The octupole polarizability of a harmonic well with a repulsive 1/r² core, in three dimensions

One particle moves in the 3D continuum with H = −½∇² + V and V = 6/r² + r²/2. The positive function ψ = r³ exp(−r²/2) solves Hψ = Eψ with E = 9/2, and so is the ground state. For W = r³ P₃(cos θ), bound α = 2⟨Wψ|(H − E)⁻¹|Wψ⟩/⟨ψ|ψ⟩ from both sides, using only averages in ψ. Bounds are rounded outwards. Widths are taken from the printed bounds; other table entries, intermediate steps and diagnostics use unrounded values.

As an exception, percentages come from the printed numbers.

The density ψ² has ⟨r⁴⟩ = 99/4, ⟨r⁶⟩ = 1287/8 and ⟨r⁸⟩ = 19305/16. With u = rψ′/ψ, ⟨u²r⁴⟩ = 7425/16, ⟨u²r⁶⟩ = 142857/32 and ⟨u²r⁸⟩ = 2992275/64, and by parts ⟨2urᵏ⟩ = −(k + 3)⟨rᵏ⟩. The angular factor Y = P₃(cos θ) has mean square 1/7, and −r²∇²Y = 12Y.

For a trial response Fψ, the energy above E is ½⟨|∇F|²⟩, so Hylleraas's principle reads α ≥ ⟨4FW − |∇F|²⟩. With F = f(r)Y this is (1/7)⟨4fr³ − f′² − 12f²/r²⟩. The best multiple of r³ gives Kirkwood's α ≥ (1/7)×(1287/4)²/(2079/4) = 5577/196 ≈ 28.45. Adding r⁵ gives the matrix [2079/4, 34749/8; 34749/8, 714285/16] and source v = (1287/4, 19305/8), so f = 325r³/363 − 4r⁵/121 and α ≥ (1/7)×(9165/44) = 9165/308 ≈ 29.756.

From above, take any flow J that carries the induced charge, −∇·(ψ²J) = 2ψ²W. Then ⟨4FW − |∇F|²⟩ = ⟨|J|² − |J − ∇F|²⟩, so α ≤ ⟨|J|²⟩ (Thomson's principle), with no need for a gap. For J = aY r̂ + br∇Y, any a(r) fixes 12b = 2r⁴ + ra′ + (2 + 2u)a, and α ≤ (1/7)⟨a² + 12b²⟩. A purely angular flow gives α ≤ (1/21)⟨r⁸⟩ = 6435/112 ≈ 57.46. For a = cr², the bound is (1/84)[19305/4 − 2×(6435/4)c + Bc²], with B = 4×(7425/16) − 28×(99/4) = 4653/4. At c = 65/47 it is α ≤ 40755/1316 ≈ 30.97. Two terms have B = [4653/4, 73359/8; 73359/8, 1370655/16] and the source 5v, so a = 2275r²/1303 − 60r⁴/1303 and α ≤ 1117545/36484 ≈ 30.632.

With n terms on each side (powers 3, 5, 7, 9, … in f, and one lower in a):
n | ms | α ≥ | α ≤ | width/α
1 | 0.8 | 28.4 | 31.0 | 8.5%
2 | 2 | 29.75 | 30.64 | 2.9%
3 | 4 | 30.16 | 30.54 | 1.2%
4 | 7 | 30.32 | 30.51 | 0.62%
6 | 16 | 30.427 | 30.484 | 0.19%
8 | 29 | 30.456 | 30.478 | 0.072%
12 | 79 | 30.4700 | 30.4750 | 0.016%

Before rounding, the width is exactly ⟨|J − ∇F|²⟩. The flow accounts for 20% of it at n = 1 and 19% at n = 2. Kirkwood's value, 5577/196, is 6.6% too low. Read backwards with the last row, Unsöld's α ≤ 2⟨W²⟩/Δ limits the gap Δ from E to this channel's spectrum to at most 1.509.